Lowest level of a polyomino of 13 squares with hard, attractive and free walls

· A B · ·
C D E · ·
F G H I J
K L M · ·

In the union of these 13 unit squares, a particle has the energy ∫|∇ψ|² + ∮αψ², so that ∂ψ/∂n + αψ = 0 on the boundary. Here α = 0 (free, or Neumann) along the left of CFK and the top of C; α = −1.5 along the bottom of IJ and the top of IJ; and α = ∞ (hard, ψ = 0) on every other wall. Bound the lowest eigenvalue λ, in the continuum, and decide its sign. Also bound s = ∫ψ² over the walls with α = −1.5, for the normalized ground state.

Bounds are rounded outwards (lower ones down, upper ones up). Gaps and the bounds on s come from the printed numbers.

Along a straight run of squares, the energy per unit probability is at least the lowest level of an interval with the same length and end coefficients.

direction | runs | length | α at the ends | level ≥
along x | AB | 2 | ∞, ∞ | 2.467
along x | CDE, KLM | 3 | 0, ∞ | 0.274
along x | FGHIJ | 5 | 0, ∞ | 0.098
along y | ADGL, BEHM | 4 | ∞, ∞ | 0.616
along y | CFK | 3 | 0, ∞ | 0.274
along y | I, J | 1 | −1.5, −1.5 | −3.922

No square's two runs are cheaper than I's, so slicing gives λ ≥ −3.824.

From above, try a piecewise bilinear ψ with these corner values:

· 0 0 0 · ·
0 0 0 0 · ·
0 0 0 0 6 0
0 0 0 0 6 0
0 0 0 0 · ·

Summed over A to M, ∫|∇ψ|² = (0 + 0 + 0 + 0 + 0 + 0 + 0 + 0 + 216 + 216 + 0 + 0 + 0)/6 = 72 and ∫ψ² = (0 + 0 + 0 + 0 + 0 + 0 + 0 + 0 + 432 + 432 + 0 + 0 + 0)/36 = 24. The integral of ψ² is 48 where α = −1.5. So λ ≤ 0.

Hersch's method gives each shared edge its own number p, and adds p∫ψ² over that edge to the energy on one side and −p∫ψ² on the other, which changes nothing in total. Each square then separates into intervals with these Robin coefficients at their ends (α at walls), and λ is at least the lowest square's level. The table gives each interval's two coefficients and its ground state, with rounded constants and coordinates measured within the square, and adds up the exact levels, each rounded down.

square | x ends: ground state | y ends: ground state | level ≥
A | (∞, 0.7): sin(1.92x) | (−2.4, ∞): sinh(2.36(1−y)) | 3.687 − 5.558 = −1.871
B | (−0.7, ∞): sin(0.921(1−x)) | (−1.8, ∞): sinh(1.68(1−y)) | 0.847 − 2.819 = −1.972
C | (0, −1.2): cosh(1.37x) | (−0.3, 0): cosh(0.577(1−y)) | −1.869 − 0.333 = −2.202
D | (1.2, −1.9): cosh(1.92x + 0.73) | (0.3, 2.4): sin(1.30(1−y) + 0.50) | −3.683 + 1.692 = −1.991
E | (1.9, ∞): sin(2.27(1−x)) | (−2.7, 1.8): cosh(2.70(1−y) + 0.80) | 5.144 − 7.317 = −2.173
F | (0, −1.6): cosh(1.71x) | (0.8, 0.3): cos(0.981y − 0.68) | −2.920 + 0.962 = −1.958
G | (1.6, −1.2): sinh(1.16x + 0.92) | (−0.3, −0.3): cosh(0.795y − 0.40) | −1.354 − 0.632 = −1.986
H | (1.2, −2.4): cosh(2.41x + 0.55) | (2.7, 2.7): cos(1.91y − 0.96) | −5.823 + 3.648 = −2.175
I | (2.4, 0.3): sin(1.30x + 0.50) | (−1.5, −1.5): cosh(1.98y − 0.99) | 1.692 − 3.922 = −2.230
J | (−0.3, ∞): sin(1.35(1−x)) | (−1.5, −1.5): cosh(1.98y − 0.99) | 1.829 − 3.922 = −2.093
K | (0, −1.5): cosh(1.62x) | (∞, −0.8): sin(0.759y) | −2.631 + 0.576 = −2.055
L | (1.5, −2.2): cosh(2.21x + 0.83) | (∞, 0.3): sin(1.74y) | −4.885 + 3.032 = −1.853
M | (2.2, ∞): sin(2.33(1−x)) | (∞, −2.7): sinh(2.67y) | 5.419 − 7.153 = −1.734

Hence λ ≥ −2.230, set by I. Subdividing tightens this. Each row below uses the optimal p on its grid for the lower bound, and Rayleigh–Ritz with piecewise biquadratic functions for the upper one. The best trial state's kinetic energy is 2.95. Graded parts grow as 1:3:5:… from both ends.

parts per side | numbers p | functions | lower | upper | gap/kinetic energy | time
1 | 17 | 48 | −2.179 | −1.726 | 15% | 9 ms
2 equal | 86 | 202 | −2.149 | −1.786 | 12% | 30 ms
4 graded | 380 | 822 | −2.028 | −1.864 | 5.6% | 60 ms
8 graded | 1592 | 3310 | −1.967 | −1.895 | 2.4% | 0.2 s
16 graded | 6512 | 13278 | −1.938 | −1.907 | 1.1% | 0.6 s

The attraction pulls λ below zero, which row 1 above is the first to prove.

If α = −1.5 is changed to β, the old ground state shows that the new level is at most −1.907 + (β + 1.5)s.

β | lower | upper | hence
−2.25 | −4.743 | −4.702 | s ≤ 3.79
−1.65 | −2.447 | −2.403 | s ≤ 3.60
−1.35 | −1.476 | −1.431 | s ≥ 2.87
−0.75 | 0.152 | 0.203 | s ≥ 2.74

The best biquadratic trial state has s = 3.24, with 50.0% along the bottom of IJ and 50.0% along the top of IJ.